A waveguide of width 3 with two bulges

x | 0 | 4 | 5 | 8 | 10 | 11 | 13 | 17 | 19
ceiling | 3 | 5 | 6 | 6 | 5 | 4 | 5 | 4 | 3
floor | 0 | 0 | 0 | 0 | 0 | 0 | 0 | 0 | 0

Two hard walls run straight between these heights, and level beyond them. Bound the eigenvalues λₙ of −∇² below the continuum.

Bounds are rounded outwards (lower ones down, upper ones up), and all levels with the potential V are rounded down. Gaps and percentages come from the printed numbers.

The continuum's edge is π²/9 = 1.096623. A cross-section of width w costs at least V = π²/w², so the lowest level of −f″ + Vf is a lower bound. Trial states f(x) times the local transverse ground state instead see W = V + (π²(a² + ab + b²)/3 + (a − b)²/4)/w², where a and b are the floor's and ceiling's slopes. So every level of −f″ + Wf is an upper bound (Born–Huang).

x | w | a, b | Ww²
0 to 4 | 3 to 5 | 0, 1/2 | 13π²/12 + 1/16 = 10.75
4 to 5 | 5 to 6 | 0, 1 | 4π²/3 + 1/4 = 13.41
5 to 8 | 6 | 0, 0 | π² = 9.870
8 to 10 | 6 to 5 | 0, −1/2 | 13π²/12 + 1/16 = 10.75
10 to 11 | 5 to 4 | 0, −1 | 4π²/3 + 1/4 = 13.41
11 to 13 | 4 to 5 | 0, 1/2 | 13π²/12 + 1/16 = 10.75
13 to 17 | 5 to 4 | 0, −1/4 | 49π²/48 + 1/64 = 10.09
17 to 19 | 4 to 3 | 0, −1/2 | 13π²/12 + 1/16 = 10.75

At the energy edge − κ², the solution that decays on the left starts with f′/f = κ. By Sturm, a level lies lower exactly if f has a node or ends with f′/f < −κ. In unit steps, integrate with each step's least V at κ = 0.87, and with its largest W at κ = 0.81. The integration carries unrounded values.

to x | w there | least V | f′/f | largest W | f′/f
1 | 7/2 | 0.806 | 0.726 | 1.195 | 0.858
2 | 4 | 0.617 | 0.588 | 0.878 | 0.709
3 | 9/2 | 0.487 | 0.467 | 0.672 | 0.557
4 | 5 | 0.395 | 0.357 | 0.531 | 0.419
5 | 6 | 0.274 | 0.213 | 0.536 | 0.364
6 | 6 | 0.274 | 0.120 | 0.274 | 0.135
7 | 6 | 0.274 | 0.047 | 0.274 | −0.036
8 | 6 | 0.274 | −0.019 | 0.274 | −0.220
9 | 11/2 | 0.274 | −0.088 | 0.356 | −0.398
10 | 5 | 0.326 | −0.111 | 0.430 | −0.680
11 | 4 | 0.395 | −0.064 | 0.838 | −0.825
12 | 9/2 | 0.487 | 0.081 | 0.672 | −2.608
13 | 5 | 0.395 | 0.125 | 0.531 | node
14 | 19/4 | 0.395 | 0.160 | 0.447 | –
15 | 9/2 | 0.437 | 0.220 | 0.498 | –
16 | 17/4 | 0.487 | 0.298 | 0.559 | –
17 | 4 | 0.546 | 0.385 | 0.631 | –
18 | 7/2 | 0.617 | 0.472 | 0.878 | –
19 | 3 | 0.806 | 0.622 | 1.195 | –

The first ends above −0.87 with no node, so no level is below 0.3397. The second has a node, so λ₁ ≤ 0.4406. These and finer steps give these levels, where with V only the first is a bound:

step | levels with V | with W
1 | 0.3566, 0.5086, 0.6420, 0.8270, 0.9910 | 0.4356, 0.6364, 0.7849, 0.9949
1/4 | 0.3725, 0.5384, 0.6707, 0.8668, 1.0264 | 0.4135, 0.5990, 0.7384, 0.9430, 1.0849
1/32 | 0.3775, 0.5478, 0.6800, 0.8791, 1.0374 | 0.4079, 0.5888, 0.7265, 0.9286, 1.0748

Cutting off a lead 1.5 widths down with a Robin wall of coefficient κ leaves a tail that costs at least its threshold minus κ². So λₙ is at least the smaller of that and the cut region's n-th level, which finite elements bound by Lehmann–Goerisch. The same functions, with tails that decay at the rate κ, give upper bounds. Binding is the edge minus the upper bound.

n | κ | lower | upper | binding/edge | gap/binding
1 | 0.8354 | 0.398540 | 0.398541 | 63.7% | 0.00014%
2 | 0.7248 | 0.571100 | 0.571102 | 47.9% | 0.00038%
3 | 0.6218 | 0.709889 | 0.709890 | 35.3% | 0.00026%
4 | 0.4444 | 0.899015 | 0.899018 | 18.0% | 0.0015%
5 | 0.2023 | 1.05565 | 1.05566 | 3.74% | 0.024%

Neumann cuts at x = 0 and 19 leave level 6 at or above 1.230, so exactly five levels lie below the edge. Of the binding energies of the first five, in steps of 1/32, V gives 103%, 104%, 108%, 110% and 145%, and W gives 99%, 97%, 96%, 85% and 53%.